Barta's bound for the XXZ model on a sawtooth chain of 8 triangles

For 17 spins 1/2, H = Σ (−SᵢˣSⱼˣ − SᵢʸSⱼʸ + 0.5 SᵢᶻSⱼᶻ) over 24 bonds: the path 1–2–…–17, 1–3, 3–5, 5–7, 7–9, 9–11, 11–13, 13–15, 15–17. Bound the lowest energy E with total Sᶻ = 1/2, and the step from E to the lowest energy with Sᶻ = 3/2.

Bounds are rounded outwards (lower ones down, upper ones up) unless marked “about”, and the stars' minima are rounded down. Errors and the step's range come from the printed bounds.

Every exchange element is −1/2, though the graph has odd loops, so E ≥ min Hψ/ψ for any ψ > 0 on the 24,310 configurations with 8 spins down. If a counts antiparallel bonds, ψ = 1 has Hψ/ψ = 3 − 0.75a. As a is at most 16 and averages 24×2×8×9/(17×16) = 216/17, −9 ≤ E ≤ −6.529.

Take ψ = tᵃ with t = 1. Exchanging an antiparallel bond's spins adds −½t^(the change in a) to the diagonal energy. The worst configuration at each a:
a | configurations | down spins of the worst | Hψ/ψ
16 | 3923 | {1,2,4,5,6,8,11,15} | −1 − ½(3 + 13t⁻²) ≥ −9.000
14 | 7896 | {1,2,4,5,6,8,9,13} | −0.5 − ½(3 + 10t⁻² + t⁻⁴) ≥ −7.500
12 | 7182 | {1,2,4,5,6,8,9,11} | −½(t² + 2 + 9t⁻²) ≥ −6.000
10 | 3780 | {1,2,4,5,6,8,9,10} | 0.5 − ½(2t² + 8t⁻²) ≥ −4.500
8 | 1240 | {1,2,3,4,6,7,8,10} | 1 − ½(t² + 3 + 4t⁻²) ≥ −3.000
6 | 256 | {1…6,8,9} | 1.5 − ½(t² + 2 + 2t⁻² + t⁻⁴) ≥ −1.500
4 | 31 | {1…7,9} | 2 − ½(2t² + 1 + t⁻²) ≥ 0.000
2 | 2 | {1…8} | 2.5 − ½(t⁴ + t²) ≥ 1.500
So E ≥ −9.000. No other t does better.

For comparison, a star of d bonds with Sᶻ = m has its lowest level at −Δ/4 − ½√((d+1)²/4 + (Δ² − 1)m²) if |m| ≤ (d − 1)/2, where Δ = 0.5 is the zz coupling. Its polarized states, at Δd/4, lie higher. H is half the sum of the stars of 2 and 4 bonds around every site, with the minima −0.125 − ½√(1.5² − 0.75×0.5²) and −0.125 − ½√(2.5² − 0.75×0.5²), so E ≥ ½(−10×0.844 − 7×1.357) = −8.9695.

The eigenvector certifies −7.92560 ≤ E ≤ −7.92559. Barta's and Rayleigh's bounds, each optimized, with parameters counted after symmetry and errors relative to that upper end:
  tᵃ (1 parameter): −9.000 (14%) and −7.658 (3.4%)
  a factor per bond and site (18 parameters, 0.3 s): −8.266 (4.3%) and −7.773 (1.9%)
  + pairs at distance 2 (31 parameters, 0.7 s): −8.111 (2.3%) and −7.891 (0.44%)
  + all pairs (56 parameters, 2 s): −8.010 (1.1%) and −7.9237 (0.024%)
Rayleigh's best t is about 1.416, and at its unrounded value Barta's bound is about −10.5.

With 7 spins down, such functions give [−7.797, −7.6768]. So by them alone the step lies between −7.797 + 7.9237 = 0.1267 and −7.6768 + 8.01 = 0.3332. That sector's eigenvector certifies [−7.67862, −7.67861], and the two eigenvectors narrow the difference to [0.24697, 0.24699].